Ising square pyramid of five spins with a mode that stretches one bond and shortens another

With Pauli matrices X, Y, Z, and no cut-off on the quanta, whose energy is the unit,
H = h + a†a + gV(a + a†), g = 0.5,
h = X₁ + X₂ + X₃ + X₄ + X₅ − 0.25(Z₁Z₂ + Z₁Z₃ + Z₁Z₄ + Z₁Z₅ + Z₂Z₃ + Z₂Z₅ + Z₃Z₄ + Z₄Z₅),
V = Z₁Z₄ − Z₄Z₅.
Enclose the lowest energy E.

Bounds are rounded outwards (lower ones down, upper ones up). Gaps come from the printed numbers.

h has the lowest level −5.1579. With |A|² = A†A, dropping |a + gV|² leaves h − 0.25V² ≥ −5.628, where
V² = 2 − 2Z₁Z₅.
The bound ignores the commutators
C = [h, V] = −2i(Y₁Z₄ + Z₁Y₄ − Y₄Z₅ − Z₄Y₅),
D = [V, C] = −4(X₁ + X₅) − 8X₄ + 8Z₁X₄Z₅,
C†C = 16 + 8(X₁X₄ − Y₁Y₅ − Z₁Z₅ + X₄X₅).

Eigenstates have ⟨[H, Va]⟩ = ⟨(C − V)a − gV²⟩ = 0. Adding cg times this and its adjoint turns the square into |a + g(1 − c)V − gcC|², and leaves h − g²[(1 + c²)V² − c(1 − c)D + c²C†C]. Its lowest level, a lower bound on E for any c, is at least −5.458 at c = 0.05, −5.353 at 0.1, −5.312 at 0.15, −5.333 at 0.2 and −5.415 at 0.25 (near the best of eleven values tried, 8 ms in all). For c = 0.15 the operator is
h − 0.255625V² + 0.031875D − 0.005625C†C = −0.60125 + 0.8725(X₁ + X₅) + X₂ + X₃ + 0.745X₄ − 0.25(Z₁Z₂ + Z₁Z₃ + Z₁Z₄ + Z₂Z₃ + Z₂Z₅ + Z₃Z₄ + Z₄Z₅) − 0.045(X₁X₄ − Y₁Y₅ + X₄X₅) + 0.30625Z₁Z₅ + 0.255Z₁X₄Z₅.

The adiabatic bound works with the coordinate q = (a + a†)/2 instead. The zero-point energy of an oscillator of frequency κ gives a†a ≥ (1 − κ²)q² − (1 − κ)/2, and what is left can be minimized at each q. The lowest level of h + qV is concave in q, so it lies above its chords, and its slope is at most 2 in size. At q = −1.2, −1, …, 1.2 it is at least −5.752, −5.57, −5.422, −5.308, −5.227, −5.177, −5.158, −5.17, −5.212, −5.285, −5.39, −5.529, −5.702. With κ = 0.65 the worst piece is −5.158 + 0.095q + 0.5775q² − 0.175, at q ≈ −0.082, so E ≥ −5.337. A finer and wider grid gives −5.285 at κ = 0.75, and a coherent state at q = 0 gives E ≤ −5.157.

Ritz gives −5.235 with 1 quantum, −5.2449 with 2 and −5.246605 with 4. From below, E ≥ x if every 32×32 pivot Fₙ = h + n − x − (n + 1)g²VFₙ₊₁⁻¹V is positive, where a completed square shows Fₙ ≥ n/2 for large n. With that and Ritz at 17 quanta, E is in [−5.2466291, −5.2466290] (30 ms). Relative to the shift from h's level (≈ 0.0887) the gaps are 430% (square), 74% (commutator) and 43% (adiabatic).

uncertified means | h | V² | D | C†C
lowest level at c = 0 | −5.09 | 2.14 | 16.28 | 31.18
at c = 0.15 | −5.14 | 1.88 | 15.19 | 30.98
Ritz state, with ⟨a†a⟩ ≈ 0.031 | −5.07 | 1.78 | 14.01 | 30.84

As g varies, with the lower bounds on the left:
g | square | commutator (c) | adiabatic (κ) | E | coherent state
0.125 | −5.184 | −5.167 (0.15) | −5.167 (0.985) | [−5.163, −5.162] | −5.157
0.25 | −5.264 | −5.194 (0.15) | −5.189 (0.94) | [−5.178, −5.177] | −5.157
0.375 | −5.407 | −5.241 (0.15) | −5.234 (0.85) | [−5.205, −5.204] | −5.157
0.5 | −5.628 | −5.312 (0.15) | −5.285 (0.75) | [−5.247, −5.246] | −5.157
0.75 | −6.394 | −5.559 (0.15) | −5.524 (0.3) | [−5.428, −5.427] | −5.159
1 | −7.725 | −6.710 (0.1) | −6.771 (0.05) | [−6.339, −6.338] | −6.285